Eight s and d bosons between the U(5) and SU(3) limits: the lowest L = 8 level

In the interacting boson model of a nucleus, eight bosons occupy one s and five d states. With n_d the number of d bosons, d̃_m = (−1)^m d_(−m) and T_k = [d† × d̃] coupled to rank k,
H = 15 n_d − Q·Q, Q = d†s + s†d̃ − (√7/2) T₂,
in units of the quadrupole strength. Bound E, the lowest energy with angular momentum L = 8.

After allowing for any numerical error, bounds are rounded outwards (lower ones down, upper ones up), and gaps come from the printed numbers. In the pair matrices, diagonal elements are rounded down, and the others away from zero.

Q is a generator of SU(3), and Q·Q = C/2 − 3L(L + 1)/8, with the Casimir C = λ² + μ² + λμ + 3λ + 3μ. So at L = 8, H = f − 0.5 C, with f = 15 n_d + 27, and E is at least the sum of the parts' minima. This L needs n_d ≥ 4, so f ≥ 87. With C ≤ 16·19 (at λ = 16, μ = 0), E ≥ 87 − 152 ≥ −65.00.

H is also a sum over 28 pairs, once one-body terms are shared among 7 partners. On the pair states (s², d²) of spin 0, (sd, d²) of spin 2 and d² of spin 4, the pair Hamiltonian, rounded so that its lowest eigenvalues can only fall, is [−1.4286, −4.4722; −4.4722, 0], [−0.9643, 3.7417; 3.7417, 4.25] and 2.5, with lowest eigenvalues ≥ −5.2432, −2.9176 and 2.5. So E ≥ 28·(−5.2432) ≥ −146.81. Fixing ⟨L·L⟩ = 72 gives −52.93. That optimum is no state, since its unrounded moments give ⟨|d†s − s†d̃|²⟩ ≈ −34 and ⟨T₃·T₃⟩ ≈ −0.85.

Squares of one-body operators can't be negative, so they can be subtracted from H first, as can any multiple of L·L − 72, which vanishes in this sector. The best choice, rounded, is O₁†·O₁ + 0.583 (L·L − 72), with O₁ = −0.29 d†s + 0.43 s†d̃ + 0.04 (√7/2) T₂. The pair matrices become [−0.0496, −3.9145; −3.9145, 7.4364], [−0.3208, 3.7312; 3.7312, 8.1952] and −1.7196, with lowest eigenvalues ≥ −1.7227, −1.7243 and −1.7196. So E ≥ 28·(−1.7243) ≥ −48.29. Unrounded, the bound is −48.22. Reoptimized, it falls to −52.54 without the squares of rank 2, while any other one kind can be left out to these digits.

The lowest L = 8 states of the three symmetry limits, and diagonalization (32 states), give upper bounds. The relaxations' moments are uncertified.
source | bound on E | ⟨n_d⟩ | ⟨n_d²⟩ | ⟨Q·Q⟩
U(5) vibrator | ≤ −8.99 | 4.00 | 16.00 | 69.00
O(6) γ-soft rotor | ≤ −16.04 | 4.67 | 22.75 | 86.04
SU(3) rotor | ≤ −38.33 | 5.78 | 34.60 | 125.00
diagonalization | ≤ −44.10 | 5.04 | 26.41 | 119.73
with squares (30 ms) | ≥ −48.22 | 4.38 | 27.68 | 113.93
pairs and L·L (20 ms) | ≥ −52.93 | 3.88 | 31.08 | 111.20
So −48.22 ≤ E ≤ −44.10, with the lower bound from the unrounded squares, which aren't printed. Relative to the quadrupole energy 119.73, the gaps are 17% for the separate Casimirs, 7.4% for pairs with ⟨L·L⟩ fixed and 3.4% with squares. Those last two fix only the mean of L·L, and mixing 9/34 of the true L = 16 level into the L = 0 one meets that at the energy (9/34)·70.00 + (25/34)·(−88.84) ≈ −46.79, which no positivity condition could exclude.

Two lower bounds and the upper bound, for even L up to 8:
L | Casimirs | with squares | E ≤
0 | −152.00 | −90.14 | −88.84
2 | −134.75 | −86.66 | −84.88
4 | −114.50 | −78.52 | −75.91
6 | −91.25 | −65.71 | −62.24
8 | −65.00 | −48.22 | −44.10
E(2) − E(0) lies between 2.18 and 5.26, and the ratio [E(4) − E(0)]/[E(2) − E(0)] between 2.20 and 5.94, which excludes a harmonic vibrator's 2.